Choosing operators to bound an ionization energy: one C=C bond of the molecule C=C(C)N with its C1–C2 bond stretched to 1.80 Å

The molecule C₃H₇N (SMILES C=C(C)N, with its heavy atoms numbered from the left), with its C1–C2 bond stretched from 1.33 to 1.80 Å. We keep 4 electrons in 4 atom-centred combinations of RHF/6-31G orbitals, and freeze the other 28. They are 1 = sp(C1→C2), 2 = sp(C2→C1), 3 = p(C1), 4 = p(C2).

Let a_p and b_p remove an up and a down electron from orbital p, and E_pq = a_p†a_q + b_p†b_q. Then H = Σ h_pq E_pq + ½ Σ (pq|rs) (E_pq E_rs − δ_qr E_ps) is defined by these rounded integrals, with h_pq = h_qp and (pq|rs) = (qp|rs) = (rs|pq). Any others are set to zero. That can drop small repulsion integrals, apart from their mean field, which we add to h. With that and the rounding, this H is only a model of the active space. Energies are in millihartree.
h11 = −1701, h22 = −1738, h33 = −1437, h44 = −1345, h12 = −293, h13 = −2, h14 = 1, h24 = 4, h34 = −77
(11|11) = 722, (11|22) = 429, (11|33) = 537, (11|44) = 320, (22|22) = 768, (22|33) = 326, (22|44) = 574, (33|33) = 530, (33|44) = 266, (44|44) = 572
(12|12) = 11, (13|13) = 50, (14|14) = 2, (23|23) = 2, (24|24) = 69, (34|34) = 5
(11|12) = −2, (11|34) = −2, (22|12) = 2, (22|24) = −2, (22|34) = −8, (33|12) = −8, (33|34) = −4, (44|12) = −5, (44|24) = −3, (44|34) = −15
(12|34) = 4, (13|14) = 4, (13|23) = 3, (13|24) = 14, (14|23) = 2, (14|24) = 4, (23|24) = 4

Let E₁ be the lowest energy of this finite-basis H for 4 electrons with total spin 0 (sector 1), and E₂ that for 3 electrons with total spin 1/2 (sector 2), in the same orbitals. To bound E₂ − E₁ we need both energies from both sides. ⟨H⟩ is linear in the moments γ_pq = ⟨E_pq⟩ and Γ(pq|rs) = ⟨E_pq E_rs⟩ − δ_qr γ_ps, the spin-free one- and two-electron reduced density matrices (RDMs). As H is real, we can take the state to be real, with γ_pq = γ_qp and Γ(pq|rs) = Γ(rs|pq) = Γ(qp|sr). Minimizing ⟨H⟩ over all values of the moments that meet a chosen set of necessary conditions is a semidefinite program, and gives a lower bound (the variational 2-RDM method, or bootstrap).

Our operators are the excitations E_pq, the triplet excitations M_pq = √6 b_p†a_q, the singlet pairs S_pq = b_q a_p + b_p a_q, the triplet pairs T_pq = √6 a_q a_p, the hole pairs S† and T†, and c_p = √2 a_p and c†. The square roots only clear fractions. Averaging a state over all directions of its spin leaves γ and Γ unchanged, so we always do so, for trial states too. Then γ and Γ determine the averages of our operators' products. Normal ordering gives
⟨M_pq†M_rs⟩ = 3δ_pr γ_qs − Γ(qp|rs) − 2Γ(qs|rp)
⟨T_pq†T_rs⟩ = Γ(pr|qs) − Γ(ps|qr)
For holes, add 2δ_pq w_rs + 2δ_rs w_pq − δ_ps w_rq − δ_rq w_ps to each Γ(pq|rs), where w = δ − γ.

The N-representability conditions that we impose are:
- Sum rules, two for the number of electrons and one for the total spin: in sector 1, Σ γ_pp = 4, Σ_r Γ(pq|rr) = 3γ_pq and Σ_r Γ(pr|rq) = 0, and in sector 2, Σ γ_pp = 3, Σ_r Γ(pq|rr) = 2γ_pq and Σ Γ(pq|qp) = 0.
- Box bounds: 0 ≤ γ_pp ≤ 2, 0 ≤ Γ(pp|qq) ≤ 4, and any other γ is within ±1 and Γ within ±2.
- ⟨A†A⟩ ≥ 0 for each single operator A above.
- The square O†O has ⟨O†O⟩ ≥ 0 for every real combination O of the operators in a chosen basis, so that their moment matrix ⟨A†B⟩ is positive semidefinite. It has a block for each type of operator, and the constant 1 counts as type E. Complete blocks give the P (S, T), Q (S†, T†) and G (E, M) conditions.

This H is small enough to diagonalize, so we do that first. To make a trial state for each sector, we take the main kets of its exact lowest state, and optimize and round their amplitudes. Each trial state, which we don't normalize, gives an upper bound. In its kets, pq creates the singlet pair a_p†b_q† + a_q†b_p†, pp creates a_p†b_p†, and a lone p creates a_p†.
ψ₁ = 50|12 34⟩ + 47|22 33⟩ + 39|12 33⟩ + 36|11 34⟩ + 36|22 34⟩ + 21|11 44⟩ + 20|11 33⟩ + 19|12 44⟩ + 11|22 44⟩ + 6|13 24⟩ − 4|11 22⟩
Its energy is U₁ ≈ −4430.897, and its correlation energy, counted from the determinant of its most occupied natural orbitals, is 76. The orbitals hold 0.93, 1.07, 1.21 and 0.79 electrons.

ψ₂ = 50|12 3⟩ + 48|22 3⟩ + 29|11 3⟩ + 26|12 4⟩ + 24|11 4⟩ + 17|22 4⟩ + 4|13 2⟩ − 3|44 3⟩
Its energy is U₂ ≈ −4135.171, and its correlation energy, counted from the determinant of its most occupied natural orbitals, is 33. The orbitals hold 0.88, 1.12, 0.78 and 0.22 electrons. We also solve each sector with complete blocks beforehand, and use those bounds and the exact energies to decide when to stop.

Each sector's gap is its U minus its lower bound, a gain is a rise of that bound, and the window on E₂ − E₁ is the sum of the two gaps. We use one basis for both sectors. We start with these operators in the basis:
Complete blocks: E, S
The bounds are then −4439.45 and −4144.14.

At each step we look for single operators or groups of up to three that would rule out either sector's minimizer, and shortlist them by cheap estimates that use the trial states. We try each candidate by solving both sectors again, and keep the one that narrows the window most per operator. Those that we show or work through are picked afterwards: the winner, the best for each sector alone, and a sample that favours the better ones. We give each with the lowest eigenvalue that its block would have at each sector's minimizer. It can gain only where that is negative. Choices are made before rounding, and ties or very near ties are broken arbitrarily. Gains, losses and computed bounds follow from the rounded gaps, so a very small gain or loss shows as zero. Moments, matrix entries, weights and other diagnostics are each rounded from unrounded values, so they can disagree in the last digits, or show as zero when small. Numbers are computed in floating point unless they are called proved. Proved bounds are rounded outwards, and their differences come from the printed numbers. By the minimizer we mean the optimal moments, taken near their analytic centre if they aren't unique.

The dual solution is a certificate: it writes ⟨H⟩ as the bound plus nonnegative terms, such as weighted squares. A term's slack is its value in ψ, so the slacks add up to the gap and show where the bound, or ψ, falls short. In a tight certificate, an operator's square can therefore have a large weight only if the operator nearly annihilates ψ. A certificate's split into squares isn't unique, so squares that we quote in different places can come from different splits.

Step 1. The gaps are 8.55 and 8.97. We try 19 candidates, and show 8.
Sector 1. Slack in each block or other part of the certificate, leaving out any that rounds to zero: single operators 0.5, E 4.0, S 4.1.
Sector 1. Terms with most slack, taking at most one from each block: the square of S23 − 0.91 S13 − 0.74 S14 + 0.4 S24 + … with weight 38 has 2.3; the square of E14 + E24 + 0.99 E33 − 1.5 + … with weight 24 has 1.4.
The minimizer in sector 1 has Γ(12|21) = 0.617 (0.591 in ψ₁; coefficient 11 in ⟨H⟩, counting every term with this moment) and γ11 = 0.937 (0.930 in ψ₁). For A = T12† and B = T14†,
⟨A†A⟩ = 6 − 3γ11 − 3γ22 + Γ(11|22) − Γ(12|21) = 0
⟨A†B⟩ = −3γ24 + Γ(11|24) − Γ(12|41) = 0.021, ⟨B†B⟩ = 6 − 3γ11 − 3γ44 + Γ(11|44) − Γ(14|41) = 1.94
So O = A − 0.01B has ⟨O†O⟩ = −0.00023, against 0.010 in ψ₁.
add | eigenvalue in sector 1 | in sector 2 | gain in sector 1 | in sector 2
M11, M12, M34 | −0.012 | −0.041 | 0.06 | 0.46
M12, M21, M22 | −0.0028 | −0.10 | 0.00 | 1.85
S11†, S12†, S22† | −0.019 | −0.11 | 0.11 | 2.05
S12†, S22†, S33† | −0.011 | −0.043 | 0.03 | 0.92
T13, T14, T24 | 0.044 | −0.084 | 0.00 | 1.83
T12†, T14† | −0.00022 | 0.065 | 0.00 | 0.00
T12†, T23† | −0.00029 | 0.065 | 0.01 | 0.00
T12†, T34† | −0.012 | 0.065 | 0.17 | 0.00
We keep S11†, S12† and S22†. The operator S12† + 0.9 S11† puts an electron into the bonding combination of sp(C2→C1) and sp(C1→C2), φ2 + 0.9φ1 (where φ_p is orbital p), which already holds 1.96 electrons. So its square averages to only 0.060 in ψ₂, against 1.2 for S12† alone. The new certificate in sector 2 has S12† in the square of S12† + 0.72 S22† + 0.6 S11†, with weight 20, and its cross terms with S12† supply −109 of the coefficient −586 of γ12 in ⟨H⟩.

Step 2. The gaps are 8.44 and 6.92. We try 12 candidates, and show 9.
The minimizer in sector 2 has Γ(23|42) = −0.23 (−0.19 in ψ₂; coefficient 8 in ⟨H⟩). For A = T24, B = T23 and C = T13,
⟨A†A⟩ = Γ(22|44) − Γ(24|42) = 0.316
⟨A†B⟩ = Γ(22|34) − Γ(23|42) = 0.649, ⟨B†B⟩ = Γ(22|33) − Γ(23|32) = 1.306
⟨A†C⟩ = Γ(12|34) − Γ(14|32) = 0.474, ⟨B†C⟩ = Γ(12|33) − Γ(13|32) = 1.102, ⟨C†C⟩ = Γ(11|33) − Γ(13|31) = 1.02
So O = A − 0.9B + 0.5C has ⟨O†O⟩ = −0.057, against 0.0007 in ψ₂.
add | eigenvalue 1 | eigenvalue 2 | gain 1 | gain 2
S14† | −0.000003 | −0.000013 | 0.00 | 0.00
S33† | −0.025 | −0.010 | 0.20 | 0.21
S33†, S34† | −0.047 | −0.041 | 0.25 | 0.45
S33†, S34†, S44† | −0.058 | −0.10 | 0.58 | 1.36
S34† | −0.0033 | −0.00040 | 0.04 | 0.01
S34†, S44† | −0.039 | −0.014 | 0.50 | 0.45
S44† | −0.014 | −0.0089 | 0.17 | 0.31
T13, T23, T24 | 0.034 | −0.028 | 0.00 | 1.04
T12†, T34† | −0.018 | 0.018 | 0.30 | 0.00
We keep S33†, S34† and S44†.

Step 3. The gaps are 7.86 and 5.56. We try 11 candidates, and show 6.
The minimizer in sector 1 has Γ(13|42) = −0.41 (−0.44 in ψ₁; coefficient 28 in ⟨H⟩) and Γ(11|22) = 0.628 (0.606 in ψ₁). For A = M12, B = M11 and C = M34,
⟨A†A⟩ = 3γ22 − 2Γ(11|22) − Γ(12|21) = 1.308
⟨A†B⟩ = 3γ12 − 3Γ(11|12) = 1.531, ⟨B†B⟩ = 3γ11 − 3Γ(11|11) = 1.884
⟨A†C⟩ = −Γ(12|43) − 2Γ(13|42) = −0.215, ⟨B†C⟩ = −Γ(11|34) − 2Γ(13|41) = −0.037, ⟨C†C⟩ = 3γ44 − 2Γ(33|44) − Γ(34|43) = 0.35
So O = A − 0.8B + 0.5C has ⟨O†O⟩ = −0.034, against 0.10 in ψ₁.
add | eigenvalue 1 | eigenvalue 2 | gain 1 | gain 2
M11, M12, M34 | −0.019 | 0.019 | 0.15 | 0.00
M13, M14, M23 | 0.035 | −0.023 | 0.00 | 0.64
S23† | −0.000079 | −0.000074 | 0.00 | 0.00
T12, T34 | −0.029 | −0.010 | 1.17 | 0.40
T13, T23, T24 | 0.037 | −0.029 | 0.00 | 1.22
T12†, T34† | −0.029 | 0.0079 | 1.17 | 0.00
We keep T12 and T34. The new certificate in sector 1 has T12 in the square of T34 + 0.66 T12, with weight 44.

Step 4. The gaps are 6.69 and 5.16. We try 16 candidates, and show 7.
Sector 2. Slack by part: E 3.2, S 1.4, S† 0.2, T 0.4.
The minimizer in sector 2 has Γ(23|42) = −0.224 (−0.191 in ψ₂; coefficient 8 in ⟨H⟩) and Γ(12|34) = 0.295 (0.314 in ψ₂; coefficient 8 in ⟨H⟩). For A = T24, B = T23 and C = T13,
⟨A†A⟩ = Γ(22|44) − Γ(24|42) = 0.309
⟨A†B⟩ = Γ(22|34) − Γ(23|42) = 0.634, ⟨B†B⟩ = Γ(22|33) − Γ(23|32) = 1.301
⟨A†C⟩ = Γ(12|34) − Γ(14|32) = 0.470, ⟨B†C⟩ = Γ(12|33) − Γ(13|32) = 1.106, ⟨C†C⟩ = Γ(11|33) − Γ(13|31) = 1.03
So O = A − 0.9B + 0.5C has ⟨O†O⟩ = −0.046, against 0.0007 in ψ₂.
add | eigenvalue 1 | eigenvalue 2 | gain 1 | gain 2
M12, M22, M34 | −0.029 | 0.017 | 0.27 | 0.00
M12, M33, M34 | −0.027 | 0.031 | 0.46 | 0.00
M12, M34, M44 | −0.026 | 0.66 | 0.48 | 0.00
M14, M23, M24 | 0.047 | −0.014 | 0.00 | 0.20
S14†, S23†, S24† | −0.0047 | −0.00021 | 0.13 | 0.00
T13, T14, T24 | −0.000062 | −0.014 | 0.00 | 0.25
T13, T23, T24 | −0.000060 | −0.023 | 0.00 | 0.95
We keep T13, T23 and T24. The operator T23 − 1.1 T13 takes an electron from the antibonding combination of sp(C2→C1) and sp(C1→C2), φ2 − 1.1φ1, which holds only 0.04 electrons. So its square averages to only 0.074 in ψ₂, against 1.3 for T23 alone. The new certificate in sector 2 has T23 in the square of T24 − 0.72 T23 + 0.29 T13 + …, with weight 44.

Step 5. The gaps are 6.69 and 4.21. We try 13 candidates, and show 9.
The minimizer in sector 2 has Γ(14|41) = −0.095 (−0.125 in ψ₂; coefficient 2 in ⟨H⟩) and Γ(12|44) = 0.223 (0.213 in ψ₂; coefficient −10 in ⟨H⟩). For A = T14, B = T24 and C = T13,
⟨A†A⟩ = Γ(11|44) − Γ(14|41) = 0.353
⟨A†B⟩ = Γ(12|44) − Γ(14|42) = 0.337, ⟨B†B⟩ = Γ(22|44) − Γ(24|42) = 0.31
⟨A†C⟩ = Γ(11|34) − Γ(13|41) = 0.599, ⟨B†C⟩ = Γ(12|34) − Γ(14|32) = 0.49, ⟨C†C⟩ = Γ(11|33) − Γ(13|31) = 1.03
So O = A − 0.6B − 0.3C has ⟨O†O⟩ = −0.030, against 0.0002 in ψ₂.
add | eigenvalue 1 | eigenvalue 2 | gain 1 | gain 2
M12, M22, M34 | −0.029 | 0.022 | 0.27 | 0.00
M12, M33, M34 | −0.027 | 0.035 | 0.46 | 0.00
M12, M34, M44 | −0.026 | 0.67 | 0.48 | 0.00
M14, M24 | 0.058 | −0.0077 | 0.00 | 0.04
M14, M24, M42 | 0.057 | −0.017 | 0.00 | 0.16
S13† | −0.000042 | −0.000011 | 0.00 | 0.00
S23† | −0.000027 | −0.000004 | 0.00 | 0.00
S24† | −0.000045 | −0.000068 | 0.00 | 0.01
T14 | −0.000083 | −0.023 | 0.00 | 0.40
We keep T14, which takes a triplet pair from sp(C1→C2) and p(C2). The operator T14 − 0.5 T13 takes an electron from the antibonding combination of p(C2) and p(C1), φ4 − 0.5φ3, which holds only 0.014 electrons. So its square averages to only 0.027 in ψ₂, against 0.38 for T14 alone. The new certificate in sector 2 has T14 in the square of T24 − 0.58 T23 − 0.52 T14 + 0.44 T13 + …, with weight 38.

Step 6. The gaps are 6.69 and 3.81. We try 11 candidates, and show 7.
The minimizer in sector 2 has Γ(12|21) = 0.615 (0.593 in ψ₂; coefficient 11 in ⟨H⟩) and Γ(11|22) = 0.615 (0.598 in ψ₂). For A = M11 and B = M22,
⟨A†A⟩ = 3γ11 − 3Γ(11|11) = 1.8443
⟨A†B⟩ = −Γ(11|22) − 2Γ(12|21) = −1.8447, ⟨B†B⟩ = 3γ22 − 3Γ(22|22) = 1.8387
So O = A + B has ⟨O†O⟩ = −0.0064, against 0.019 in ψ₂.
add | eigenvalue 1 | eigenvalue 2 | gain 1 | gain 2
M11, M22 | 0.0077 | −0.0032 | 0.00 | 0.02
M12, M33, M34 | −0.027 | 0.043 | 0.47 | 0.00
M12, M34, M44 | −0.026 | 0.66 | 0.55 | 0.00
S13†, S14†, S23† | −0.0050 | −0.000053 | 0.16 | 0.00
S14† | −0.000049 | −0.000030 | 0.00 | 0.00
S14†, S23† | −0.000092 | −0.000053 | 0.00 | 0.00
S24† | −0.000048 | −0.000042 | 0.00 | 0.00
We keep M12, M34 and M44. To see why M34 and M44 go together, note that M34|12 44⟩ = −M44|12 34⟩. These kets have amplitudes 19 and 50 in ψ₁, so they cancel in M34 + 0.38 M44. Its square averages to 0.031 in ψ₁, against 0.38 for M34 alone. The new certificate in sector 1 has M44 in the square of M34 + 0.4 M44 + 0.15 M12, with weight 28, and its cross terms with M44 supply −3.3 of the coefficient −10 of Γ(12|44) in ⟨H⟩.

Step 7. The gaps are 6.14 and 3.81. We try 22 candidates, and show 9.
The minimizer in sector 1 has Γ(13|42) = −0.419 (−0.443 in ψ₁; coefficient 28 in ⟨H⟩) and γ22 = 1.065 (1.071 in ψ₁). For A = M12, B = M22 and C = M34,
⟨A†A⟩ = 3γ22 − 2Γ(11|22) − Γ(12|21) = 1.338
⟨A†B⟩ = −3Γ(12|22) = −1.5356, ⟨B†B⟩ = 3γ22 − 3Γ(22|22) = 1.858
⟨A†C⟩ = −Γ(12|43) − 2Γ(13|42) = −0.194, ⟨B†C⟩ = −Γ(22|34) − 2Γ(23|42) = 0.030, ⟨C†C⟩ = 3γ44 − 2Γ(33|44) − Γ(34|43) = 0.354
So O = A + 0.8B + 0.5C has ⟨O†O⟩ = −0.011, against 0.10 in ψ₁.
add | eigenvalue 1 | eigenvalue 2 | gain 1 | gain 2
M11, M21 | −0.061 | −0.0062 | 1.86 | 0.11
M11, M22, M33 | −0.060 | −0.0066 | 1.41 | 0.10
M13 | −0.000039 | 0.66 | 0.00 | 0.00
M21 | −0.0087 | 0.057 | 0.21 | 0.00
M22 | −0.053 | 0.016 | 1.41 | 0.00
M23 | −0.000020 | 0.66 | 0.00 | 0.00
S13†, S23† | −0.00011 | −0.000010 | 0.00 | 0.00
S14†, S24† | −0.000026 | −0.000048 | 0.00 | 0.00
S24† | −0.000014 | −0.000042 | 0.00 | 0.00
We keep M22, which flips the spin in sp(C2→C1). The operator M22 + 0.9 M12 puts an electron into the bonding combination of sp(C2→C1) and sp(C1→C2), φ2 + 0.9φ1, which already holds 1.95 electrons. So its square averages to only 0.17 in ψ₁, against 1.8 for M22 alone. The new certificate in sector 1 has M22 in the square of M34 + 0.58 M12 + 0.42 M22 + 0.38 M44, with weight 25.

Step 8. The gaps are 4.73 and 3.81. We try 22 candidates, and show 9.
The minimizer in sector 1 has Γ(12|12) = 0.347 (0.357 in ψ₁; coefficient 11 in ⟨H⟩) and Γ(14|32) = −0.388 (−0.363 in ψ₁; coefficient 4 in ⟨H⟩). For A = M22, B = M21, C = M12 and D = M34,
⟨A†A⟩ = 3γ22 − 3Γ(22|22) = 1.831
⟨A†B⟩ = 3γ12 − 3Γ(12|22) = 1.3061, ⟨B†B⟩ = 3γ11 − 2Γ(11|22) − Γ(12|21) = 0.973
⟨A†C⟩ = −3Γ(12|22) = −1.528, ⟨B†C⟩ = −3Γ(12|12) = −1.042, ⟨C†C⟩ = 3γ22 − 2Γ(11|22) − Γ(12|21) = 1.370
⟨A†D⟩ = −Γ(22|34) − 2Γ(23|42) = 0.056, ⟨B†D⟩ = −Γ(12|34) − 2Γ(14|32) = 0.102, ⟨C†D⟩ = −Γ(12|43) − 2Γ(13|42) = −0.152, ⟨D†D⟩ = 3γ44 − 2Γ(33|44) − Γ(34|43) = 0.38
So O = A − 0.8B + 0.56C + 0.3D has ⟨O†O⟩ = −0.016, against 0.025 in ψ₁.
add | eigenvalue 1 | eigenvalue 2 | gain 1 | gain 2
M11, M21, M43 | −0.066 | −0.0068 | 1.06 | 0.15
M11, M33, M43 | −0.022 | −0.0086 | 0.40 | 0.20
M21 | −0.020 | −0.0038 | 0.66 | 0.05
M21, M33, M43 | −0.063 | −0.0083 | 1.06 | 0.19
M23 | −0.000021 | 0.016 | 0.00 | 0.00
M32 | −0.000039 | 0.016 | 0.00 | 0.00
M33 | −0.00049 | 0.014 | 0.00 | 0.00
M43 | −0.018 | 0.014 | 0.39 | 0.00
S13† | −0.000006 | −0.000009 | 0.00 | 0.00
We keep M21, which moves an electron from sp(C1→C2) to sp(C2→C1) and flips its spin. The operator M21 − 0.9 M22 takes an electron from the antibonding combination of sp(C1→C2) and sp(C2→C1), φ1 − 0.9φ2, which holds only 0.05 electrons. So its square averages to only 0.11 in ψ₁, against 1.0 for M21 alone. The new certificate in sector 1 has M21 in the square of M34 + 0.85 M22 + 0.67 M12 − 0.49 M21 + …, with weight 20.

With 17 operators added, the gaps are 4.07 and 3.76. We stop here, because little is left to gain in this way. Complete blocks would leave 3.66 and 3.08.

The sum-of-squares certificate for the conditions that we chose, rounded to rational numbers and verified in exact arithmetic, proves E₁ ≥ −4434.97. These are some of its main squares:
weight | operator | slack
281 | E11 + 0.7 E33 + 0.42 E21 − 1.59 + … | 0.78
82 | E24 + 0.65 E13 + 0.27 E14 − 0.17 E31 + … | 0.30
27 | S12† + 0.75 S22† + 0.56 S11† + 0.36 S33† + … | 0.12
20 | M34 + 0.85 M22 + 0.67 M12 − 0.49 M21 + … | 0.32
Note that E24|12 34⟩ = −E13|22 33⟩ and E24|13 24⟩ = 2 E13|22 33⟩. In ψ₁, |12 34⟩, |13 24⟩ and |22 33⟩ have amplitudes 50, 6 and 47, so they cancel in E24 + 0.81 E13. Its square averages to 0.021 in ψ₁, against 0.34 for E24 alone.

The sum-of-squares certificate for the conditions that we chose, rounded to rational numbers and verified in exact arithmetic, proves E₂ ≥ −4138.94. These are some of its main squares:
weight | operator | slack
326 | E22 + 0.58 E44 − 0.46 E21 − 1.09 + … | 0.75
78 | E13 + 0.92 E24 + 0.47 E23 + 0.16 E41 + … | 0.46
41 | T24 − 0.57 T23 − 0.54 T14 + 0.44 T13 | 0.07
14 | M22 − 0.68 M21 + 0.61 M12 + 0.11 M34 + … | 0.14

With the trial states, we have proved −4434.97 ≤ E₁ ≤ −4430.89 and −4138.94 ≤ E₂ ≤ −4135.17, and so 291.95 ≤ E₂ − E₁ ≤ 299.80. In particular, sector 1 is the lower. This holds for this rounded H, and is not a bound for the real molecule. Our earlier diagonalization gave E₂ − E₁ ≈ 295.99.